Lattice gas on the Cairo pentagonal lattice, with V₁, V₂, ε_A and ε_B

The infinite Cairo pentagonal lattice has sites (0,0), (4,4) of type A and (1,−3), (−3,−1), (3,1), (−1,3) of type B, repeated with periods (8,0) and (0,8), with metric R² = x² + y². Each site has an occupation n = 0 or 1, and H = Σ V nᵢnⱼ, counting each pair once, with couplings labelled by symmetry class. A particle also costs ε_A on type A and ε_B on type B.

class | R² | example | pairs per site
1 | 8 | (5,−1) to (3,1), B–B | 1/3
2 | 10 | (0,0) to (3,1), A–B | 4/3

Bound the least energy per site E₀ at each density θ from 0 to 1, for (V₁, V₂, ε_A, ε_B) = (10, 9, 6, 0), (20, 12, 0, 5), (3, 3, 0, 2) and (5, 4, 0, 5).

With spatial averages θ = ⟨n⟩ and P = ⟨nᵢnⱼ⟩, the energy per site is E = (1/3)V₁P₁ + (4/3)V₂P₂ + (1/3)ε_A θ_A + (2/3)ε_B θ_B. An inequality that holds in every state of a small cluster can be averaged over all the cluster's symmetry images. That makes it a linear constraint on these moments in any configuration, periodic or not. Below, a, b, c, … are the values on a cluster's sites, in order, and brackets give the classes of their pairs. Coexisting domains of two structures attain the chord between their points (θ, E). Kanamori's method proves a chord to be E₀ by writing E minus the chord as a sum of nonnegative terms. Overall θ = (θ_A + 2θ_B)/3.

For (10, 9, 6, 0), E = 2θ_A + (10/3)P₁ + 12P₂. A search of periodic cells suggests these structures, with moments (θ_A, θ_B, P₁, P₂):
I: the empty lattice; (0, 0, 0, 0); θ = 0, E = 0
II: particles only where y ≡ 1 mod 4 (6-site cell); (0, 1/2, 0, 0); θ = 1/3, E = 0
III: particles only at (1,−3), (5,−1), (−5,1), (−1,3), (4,4), with periods (8,8), (8,−8) (12-site cell); (1/4, 1/2, 0, 0); θ = 5/12, E = 1/2
IV: vacancies on type A and particles on type B; (0, 1, 1, 0); θ = 2/3, E = 10/3
V: the full lattice; (1, 1, 1, 1); θ = 1, E = 52/3

Chord I–II is exact, as E = 2θ_A + (10/3)P₁ + 12P₂ ≥ 0.
On the pair a (5,−1), b (3,1) [types BB; in class 1], L₁ = ⟨(1−a)(1−b)⟩ = 1 − 2θ_B + P₁ ≥ 0.
Chord II–III is exact, as E − (6θ − 2) = 2L₁ + (4/3)P₁ + 12P₂ ≥ 0.
On the 5-site cluster a (0,0), b (−1,3), c (1,5), d (4,4), e (3,1) [types ABBAB; bc in class 1; ab, cd, de, ea in 2], one of a ≠ b, b ≠ c, c ≠ d, d ≠ e, e ≠ a must fail. Their failure rates obey 4(1 − θ_A − θ_B + 2P₂) + (1 − 2θ_B + 2P₁) ≥ 1, or L₂ = 2 − 2θ_A − 3θ_B + P₁ + 4P₂ ≥ 0.
Chord III–IV is exact, as E − ((34/3)θ − 38/9) = (22/9)L₁ + (8/9)L₂ + (76/9)P₂ ≥ 0.
On (0,0), (3,1) [types AB; in class 2], L₃ = ⟨(1−a)(1−b)⟩ = 1 − θ_A − θ_B + P₂ ≥ 0.
Chord IV–V is exact, as E − (42θ − 74/3) = (10/3)L₁ + 12L₃ + (28/3)(1 − θ_B) ≥ 0.

So at chemical potential μ the ground state has θ = 1/3 for 0 < μ < 6, θ = 5/12 for 6 < μ < 34/3 and θ = 2/3 for 34/3 < μ < 42. A linear program at fixed θ also bounds E₀, starting from the range that the one-site moments leave each term alone (Fréchet's inequalities). At the θ of II, III and IV these already give E₀ ≥ 0, 1/2 and 10/3, which they attain. The L add nothing there.

For (20, 12, 0, 5), E = (10/3)θ_B + (20/3)P₁ + 16P₂. The candidates are:
I: θ = 0, E = 0
VI: particles on type A and vacancies on type B; (1, 0, 0, 0); θ = 1/3, E = 0
III: θ = 5/12, E = 5/3
VII: vacancies only at (5,−1), (0,0), (−5,1), (7,3), (1,5), with periods (8,8), (8,−8) (12-site cell); (3/4, 1/2, 0, 1/4); θ = 7/12, E = 17/3
VIII: vacancies only where x ≡ 3 mod 4 (6-site cell); (1, 1/2, 0, 1/2); θ = 2/3, E = 29/3
V: θ = 1, E = 26

Chord I–VI is exact, as E = (10/3)θ_B + (20/3)P₁ + 16P₂ ≥ 0.
Chord VI–III is exact, as E − (20θ − 20/3) = (10/3)L₂ + (10/3)P₁ + (8/3)P₂ ≥ 0.
Chord III–VII is exact, as E − (24θ − 25/3) = (1/3)L₁ + 4L₂ + (7/3)P₁ ≥ 0.
Chord VII–VIII is exact, as E − (48θ − 67/3) = (19/3)L₁ + 16L₃ + (1/3)P₁ ≥ 0.
Chord VIII–V is exact, as E − (49θ − 23) = (20/3)L₁ + 16L₃ + (1/3)(1 − θ_A) ≥ 0.
So θ = 1/3 for 0 < μ < 20, θ = 5/12 for 20 < μ < 24, θ = 7/12 for 24 < μ < 48 and θ = 2/3 for 48 < μ < 49.

For (3, 3, 0, 2), E = (4/3)θ_B + P₁ + 4P₂. The candidates are:
I: θ = 0, E = 0
VI: θ = 1/3, E = 0
VII: θ = 7/12, E = 5/3
IV: θ = 2/3, E = 7/3
V: θ = 1, E = 19/3

Chord I–VI is exact, as E = (4/3)θ_B + P₁ + 4P₂ ≥ 0.
Chord VI–VII is exact, as E − ((20/3)θ − 20/9) = (8/9)L₂ + (4/9)L₃ + (1/9)P₁ ≥ 0.
Chord VII–IV is exact, as E − (8θ − 3) = (1/3)L₁ + (2/3)L₂ + (4/3)L₃ ≥ 0.
Chord IV–V is exact, as E − (12θ − 17/3) = L₁ + 4L₃ + (2/3)(1 − θ_B) ≥ 0.
So θ = 1/3 for 0 < μ < 20/3, θ = 7/12 for 20/3 < μ < 8 and θ = 2/3 for 8 < μ < 12.

For (5, 4, 0, 5), E = (10/3)θ_B + (5/3)P₁ + (16/3)P₂. The candidates are:
I: θ = 0, E = 0
VI: θ = 1/3, E = 0
VII: θ = 7/12, E = 3
VIII: θ = 2/3, E = 13/3
V: θ = 1, E = 31/3

Chord I–VI is exact, as E = (10/3)θ_B + (5/3)P₁ + (16/3)P₂ ≥ 0.
Chord VI–VII is exact, as E − (12θ − 4) = (2/3)L₂ + (8/3)L₃ + P₁ ≥ 0.
Chord VII–VIII is exact, as E − (16θ − 19/3) = L₁ + (16/3)L₃ + (2/3)P₁ ≥ 0.
Chord VIII–V is exact, as E − (18θ − 23/3) = (5/3)L₁ + (16/3)L₃ + (2/3)(1 − θ_A) ≥ 0.
So θ = 1/3 for 0 < μ < 12, θ = 7/12 for 12 < μ < 16 and θ = 2/3 for 16 < μ < 18.

The searches whose results were kept took 0.3 s.